Shooting with a truncated series for a quadratic-plus-quartic potential in four dimensions

(a) A particle in four dimensions has H = −∇² + V with V = r⁴ + r²/4 (ħ²/2m = 1). E₀ is its lowest energy with angular momentum ℓ = 1. Enclose E₀ with a few terms of a Taylor series.
(b) As in (a), with V = r⁴ + r²/2.
(c) As in (a), with V = r⁴ + r².

(a) Writing ψ = rYf(r), with Y a spherical harmonic, makes f a radial function in 6 dimensions, with ∇²f = f″ + 5f′/r and weight r⁵.

Solve (H − E)Pφ = 0 by a series P = Σcₙrⁿ with c₀ = 1, and cut it off, leaving (H − E)Pφ = Rφ. If P > 0 and R ≥ 0, Barta's inequality gives E₀ ≥ E. If R ≤ 0 up to a first zero of P, then Pφ cut off there is a trial state, and E₀ ≤ E.

With E = 17/2 and φ = e^(−5r²/4), n(n + 4)cₙ = (5n − 7/2)cₙ₋₂ − 6cₙ₋₄ + cₙ₋₆. So c₂ = (13/2)/12 = 13/24 and c₄ = (143/16 − 6)/32 = 47/512. Stopping there,
  P = 47r⁴/512 + 13r²/24 + 1 > 0
  R = 47r⁸/512 − 7r⁶/768 + 187r⁴/1024 = (47/512)r⁴(r² − 7/141)² + 79003r⁴/433152 ≥ 0
so E₀ ≥ 17/2 = 8.5.

With E = 9 and φ = e^(−r²), n(n + 4)cₙ = (4n − 5)cₙ₋₂ − (15/4)cₙ₋₄ + cₙ₋₆. So c₂ = 3/12 = 1/4, c₄ = (11/4 − 15/4)/32 = −1/32, c₆ = (−19/32 − 15/16 + 1)/60 = −17/1920 and c₈ = (−153/640 + 15/128 + 1/4)/96 = 41/30720. Stopping there,
  P = 41r⁸/30720 − 17r⁶/1920 − r⁴/32 + r²/4 + 1 = r²(r² − 8)²(41r²/30720 + 1/80) + (1/12)(r² − 33/10)² + 37/400 > 0
  R = 41r¹²/30720 − 1703r¹⁰/122880 + 299r⁸/6144 = (41/30720)r⁸(r² − 6)² + 53r¹⁰/24576 + 19r⁸/30720 ≥ 0
so E₀ ≥ 9.

With E = 10 and φ = e^(−r²), n(n + 4)cₙ = (4n − 6)cₙ₋₂ − (15/4)cₙ₋₄ + cₙ₋₆. So c₂ = 2/12 = 1/6 and c₄ = (5/3 − 15/4)/32 = −25/384. Stopping there,
  P(3) = 1 + 3/2 − 675/128 < 0
  −R = 25r⁸/384 − 631r⁶/1536 + 51r⁴/64 = (25/384)r⁴(r² − 631/200)² + 91439r⁴/614400 ≥ 0 up to r = 3
so E₀ ≤ 10.

So 9.00 ≤ E₀ ≤ 10.00, a gap of 11% of the height above the bottom of the well. Numerically (uncertified) E₀ ≈ 9.306. On the same scale the lower bounds 8.50 and 9.00 miss it by 8.7% and 3.3%, and the upper by 7.5%.

(b) With E = 8 and φ = e^(−r²), n(n + 4)cₙ = (4n − 4)cₙ₋₂ − (7/2)cₙ₋₄ + cₙ₋₆. So c₂ = 4/12 = 1/3 and c₄ = (4 − 7/2)/32 = 1/64. Stopping there,
  P = r⁴/64 + r²/3 + 1 > 0
  R = r⁸/64 + 107r⁶/384 + 7r⁴/48 ≥ 0
so E₀ ≥ 8.

With E = 10 and φ = e^(−r²), n(n + 4)cₙ = (4n − 6)cₙ₋₂ − (7/2)cₙ₋₄ + cₙ₋₆. So c₂ = 2/12 = 1/6 and c₄ = (5/3 − 7/2)/32 = −11/192. Stopping there,
  P(3) = 1 + 3/2 − 297/64 < 0
  −R = 11r⁸/192 − 47r⁶/128 + 59r⁴/96 = (11/192)r⁴(r² − 141/44)² + 887r⁴/33792 ≥ 0 up to r = 3
so E₀ ≤ 10.

So 8.00 ≤ E₀ ≤ 10.00, a gap of 21% of the height above the bottom of the well. Numerically (uncertified) E₀ ≈ 9.675. On the same scale the lower bound misses it by 17%, and the upper by 3.4%.

(c) With E = 10 and φ = e^(−3r²/4), n(n + 4)cₙ = (3n − 7)cₙ₋₂ − (5/4)cₙ₋₄ + cₙ₋₆. So c₂ = (−1)/12 = −1/12, c₄ = (−5/12 − 5/4)/32 = −5/96 and c₆ = (−55/96 + 5/48 + 1)/60 = 17/1920. Stopping there,
  P = 17r⁶/1920 − 5r⁴/96 − r²/12 + 1 = (r² − 5)²(17r²/1920 + 7/192) + 23r²/384 + 17/192 > 0
  R = 17r¹⁰/1920 − 97r⁸/1536 + 127r⁶/960 = (17/1920)r⁶(r² − 485/136)² + 13709r⁶/696320 ≥ 0
so E₀ ≥ 10.

With E = 21/2 and φ = e^(−5r²/4), n(n + 4)cₙ = (5n − 11/2)cₙ₋₂ − (21/4)cₙ₋₄ + cₙ₋₆. So c₂ = (9/2)/12 = 3/8, c₄ = (87/16 − 21/4)/32 = 3/512 and c₆ = (147/1024 − 63/32 + 1)/60 = −169/12288. Stopping there,
  P(3) = 1 + 27/8 + 243/512 − 41067/4096 < 0
  −R = 169r¹⁰/12288 − 1279r⁸/16384 + 1067r⁶/8192 = (169/12288)r⁶(r² − 3)² + 73r⁸/16384 + 53r⁶/8192 ≥ 0 up to r = 3
so E₀ ≤ 21/2 = 10.5.

So 10.00 ≤ E₀ ≤ 10.50, a gap of 4.8% of the height above the bottom of the well. Numerically (uncertified) E₀ ≈ 10.391. On the same scale the lower bound misses it by 3.8%, and the upper by 1.0%.